The low levels of He₂H₁₆¹⁹⁺ as a bicapped octagonal antiprism

Nuclei 1–8 (charge 1) are at height z = 0.32, 1.04 from the z axis, at azimuths 0°, 45°, …, 315°; nuclei 9–16 (charge 1) are at height z = −0.32, 1.04 from the z axis, at azimuths 22.5°, 67.5°, …, 337.5°; nucleus 17 (charge 2) is at (0,0,0.8); nucleus 18 (charge 2) is at (0,0,−0.8). They are held fixed. An electron in ℝ³, at distances r₁, …, r₁₈ from them, has H = −½Δ − 1/r₁ − … − 1/r₁₆ − 2/r₁₇ − 2/r₁₈ in atomic units. Which levels lie below −11.045, and in what order?

Bounds are rounded outwards (lower ones down, upper ones up). Gaps come from the printed bounds.

The point group D₈d makes the sites within {1–16} and {17,18} equivalent. Its 11 symmetry sectors are named here by a function that belongs to each, about the centroid, (s) being the invariant one and φ the azimuth; (x,y), (xy), (xz), (xyz), (cos 3φ), (z cos 3φ) and (cos 4φ) are 2-fold. The second level of (s) is called 2(s). One s orbital on each of the 18 sites spans 2×(s), (x,y), 2×(z), (xy), (xz), (xyz), (cos 3φ), (z cos 3φ) and (cos 4φ), and the 54 p orbitals span 3×(s), 4×(x,y), 3×(z), 3×(xy), 4×(xz), 3×(xyz), 3×(cos 3φ), 3×(z cos 3φ), 3×(cos 4φ), (sin 8φ) and (z sin 8φ).

The table gives the distances Rᵢⱼ and, from their unrounded values, the potential of the other charges Zⱼ and ⟨H⟩ (rounded up) in each nucleus's own 1s orbital.
site | to 1–16 | to 17,18 | Σ Zⱼ/Rᵢⱼ | 1s energy
1 | 0.758 (×2), 0.796 (×2), 1.32 (×2), 1.47 (×2), 1.84 (×2), 1.92 (×2), 2.08, 2.14 (×2) | 1.15, 1.53 | 14.6 | −12.0
17 | 1.15 (×8), 1.53 (×8) | 1.6 | 13.5 | −15.1

By Birman–Schwinger, the levels below −(4.7)²/2 are as many as the eigenvalues above 4.7 of Σ ZᵢPᵢₙ/n, where Zᵢ is site i's charge and Pᵢₙ projects on its shell n of Sturmians (hydrogen orbitals with exponent 4.7) in the inner product of −½Δ + 11.045. Past shell N, replacing 1/n by 0 can only lower that count, and by 1/(N+1) only raise it. The larger count is finite once 20/(N+1) < 4.7, from N = 4 on. Interval arithmetic gives these numbers of levels in each sector, and of states in all:
N | (s) | (x,y) | (z) | (xy) | (xz) | others | states | time
2 | ≥0 | ≥0 | ≥0 | ≥0 | ≥0 | ≥0 | ≥0 | 20 ms
3 | ≥1 | ≥0 | ≥0 | ≥0 | ≥0 | ≥0 | ≥1 | 30 ms
4 | 1–4 | 1–3 | 0–4 | 0–1 | 0–2 | 0–4 | 3–28 | 0.1 s
6 | 3 | 1 | 1 | 1 | 0–1 | 0 | 8–10 | 0.2 s
8 | 3 | 1 | 1 | 1 | 1 | 0 | 10 | 0.5 s
So exactly 10 states, not counting spin, lie below −11.045.

Moving the exponent from 4.7 until a count changes encloses each level E.
level | N=4 (0.3 s) | N=8 (0.7 s) | N=13 (6.2 s) | functions | last gap/(−E)
1(s) | [−18.1, −14.4] | [−17.420, −17.364] | [−17.4060, −17.3965] | 561 | 0.05%
2(s) | [−15.9, −8.0] | [−13.38, −13.17] | [−13.321, −13.281] | 561 | 0.3%
3(s) | [−13.5, −6.9] | [−11.84, −11.72] | [−11.808, −11.792] | 561 | 0.1%
1(x,y) | [−16.5, −11.0] | [−15.305, −15.234] | [−15.2912, −15.2819] | 928 | 0.06%
1(z) | [−16.8, −10.7] | [−15.16, −15.00] | [−15.108, −15.077] | 561 | 0.2%
1(xy) | [−15.0, −7.6] | [−13.11, −12.94] | [−13.078, −13.063] | 919 | 0.1%
1(xz) | [−13.8, −6.8] | [−12.12, −11.99] | [−12.094, −12.083] | 928 | 0.09%
Of 18 pairs of levels in different sectors, these columns order 1, 18 and 18. N = 13 proves 1(s) < 1(x,y) < 1(z) < 2(s) < 1(xy) < 1(xz) < 3(s).

The first excitation, to 1(x,y), costs between 2.10 and 2.13.

With all lengths times 0.5, N = 13 gives 1(s) in [−31.7571, −31.7507], 1(x,y) in [−25.3898, −25.3826], 1(z) in [−24.232, −24.216], 2(s) in [−18.890, −18.874], 1(xy) in [−18.8789, −18.8696], 1(xz) in [−17.2682, −17.2620] and 3(s) in [−17.0766, −17.0700]. These enclosures don't show that any pair changes order.